Anticommuting sets for a multi-spin Ising model in a transverse field on an infinite decorated chain of three sites per cell

Each site has a spin ½ with Pauli matrices X, Y, Z, and a string is a product of these. H is the sum of h over all shifts of the site numbers by multiples of 3. Enclose the ground-state energy per cell, e₀, for
  (a) h = −Z₁Z₃Z₄Z₆ − 4X₁ − 2X₂ − 4X₃
  (b) h = Z₁Z₃Z₄Z₆ − X₁ − 5X₂ − 2X₃
  (c) h = Z₁Z₃Z₄Z₆ − X₁ − 5X₂ − 4X₃
  (d) h = Z₁Z₃Z₄Z₆ − 2X₁ − 2X₂ − 2X₃

Bounds are rounded outwards (lower ones down, upper ones up). Percentages come from the rounded numbers as printed.

(a) Giving each term its own lowest eigenvalue, e₀ ≥ −11. After averaging the state over shifts, a string and its shifts have the same mean. These terms anticommute:
  Z₁Z₃Z₄Z₆ with X₁, X₃, X₄, X₆
A sum Σ aP of mutually anticommuting strings squares to Σ a², so it is at least −√(Σ a²). Splitting the terms into such groups,
  −4X₃ − Z₁Z₃Z₄Z₆ ≥ −√(16 + 1) = −√17
  −4X₁ − 2X₂ ≥ −6 (term by term)
and e₀ ≥ −6 − √17 ≥ −10.1232.

Putting a = ⟨P⟩ gives Σ⟨P⟩² ≤ 1 on any such set. These inequalities can be added with weights, even where the sets overlap. The weighted sets
  1 × {X₂}
  2 × {Z₁Z₃Z₄Z₆, X₁}
  2 × {Z₁Z₃Z₄Z₆, X₃}
add up to 4⟨Z₁Z₃Z₄Z₆⟩² + 2⟨X₁⟩² + ⟨X₂⟩² + 2⟨X₃⟩² ≤ 5. By Cauchy–Schwarz, with each squared coupling divided by its coefficient in that sum,
  ⟨h⟩² ≤ 5·(1/4 + 16/2 + 4 + 16/2) = 405/4,
so e₀ ≥ −9√5/2 ≥ −10.0624.

For an upper bound, take the state with X₁ = X₂ = X₃ = 1, repeated every three sites. Only products of the fixed strings have nonzero means, so ⟨Z₁Z₃Z₄Z₆⟩ = 0. This gives ⟨h⟩ = −4 − 2 − 4 = −10.

Hence −10.0624 ≤ e₀ ≤ −10, a gap of 0.62% of the trial energy's depth below the spectrum's mean (at 0). A ring of 12 sites gives −10.031 (uncertified).

(b) Term by term, e₀ ≥ −9. Grouping the terms,
  −2X₃ + Z₁Z₃Z₄Z₆ ≥ −√(4 + 1) = −√5
  −X₁ − 5X₂ ≥ −6 (term by term)
and e₀ ≥ −6 − √5 ≥ −8.2361.

The weighted sets
  5 × {X₂}
  1 × {Z₁Z₃Z₄Z₆, X₁}
  2 × {Z₁Z₃Z₄Z₆, X₃}
add up to 3⟨Z₁Z₃Z₄Z₆⟩² + ⟨X₁⟩² + 5⟨X₂⟩² + 2⟨X₃⟩² ≤ 8. By Cauchy–Schwarz,
  ⟨h⟩² ≤ 8·(1/3 + 1 + 25/5 + 4/2) = 200/3,
so e₀ ≥ −10√6/3 ≥ −8.1650.

For an upper bound, take the state with X₁ = X₂ = X₃ = 1, repeated every three sites. Then ⟨Z₁Z₃Z₄Z₆⟩ = 0. This gives ⟨h⟩ = −1 − 5 − 2 = −8.

Hence −8.1650 ≤ e₀ ≤ −8, a gap of 2.1% of the trial energy's depth below the spectrum's mean (at 0). A ring of 12 sites gives −8.087.

(c) Term by term, e₀ ≥ −11. Grouping the terms,
  −4X₃ + Z₁Z₃Z₄Z₆ ≥ −√(16 + 1) = −√17
  −X₁ − 5X₂ ≥ −6 (term by term)
and e₀ ≥ −6 − √17 ≥ −10.1232.

The weighted sets
  5 × {X₂}
  1 × {Z₁Z₃Z₄Z₆, X₁}
  4 × {Z₁Z₃Z₄Z₆, X₃}
add up to 5⟨Z₁Z₃Z₄Z₆⟩² + ⟨X₁⟩² + 5⟨X₂⟩² + 4⟨X₃⟩² ≤ 10. By Cauchy–Schwarz,
  ⟨h⟩² ≤ 10·(1/5 + 1 + 25/5 + 16/4) = 102,
so e₀ ≥ −√102 ≥ −10.0996.

For an upper bound, take the state with X₁ = X₂ = X₃ = 1, repeated every three sites. Then ⟨Z₁Z₃Z₄Z₆⟩ = 0. This gives ⟨h⟩ = −1 − 5 − 4 = −10.

Hence −10.0996 ≤ e₀ ≤ −10, a gap of 1.0% of the trial energy's depth below the spectrum's mean (at 0). A ring of 12 sites gives −10.051.

(d) Term by term, e₀ ≥ −7. Grouping the terms,
  −2X₃ + Z₁Z₃Z₄Z₆ ≥ −√(4 + 1) = −√5
  −2X₁ − 2X₂ ≥ −4 (term by term)
and e₀ ≥ −4 − √5 ≥ −6.2361.

The weighted sets
  1 × {X₂}
  1 × {Z₁Z₃Z₄Z₆, X₁}
  1 × {Z₁Z₃Z₄Z₆, X₃}
add up to 2⟨Z₁Z₃Z₄Z₆⟩² + ⟨X₁⟩² + ⟨X₂⟩² + ⟨X₃⟩² ≤ 3. By Cauchy–Schwarz,
  ⟨h⟩² ≤ 3·(1/2 + 4 + 4 + 4) = 75/2,
so e₀ ≥ −5√6/2 ≥ −6.1238.

For an upper bound, take the state with X₁ = X₂ = X₃ = 1, repeated every three sites. Then ⟨Z₁Z₃Z₄Z₆⟩ = 0. This gives ⟨h⟩ = −2 − 2 − 2 = −6.

Hence −6.1238 ≤ e₀ ≤ −6, a gap of 2.1% of the trial energy's depth below the spectrum's mean (at 0). A ring of 12 sites gives −6.064.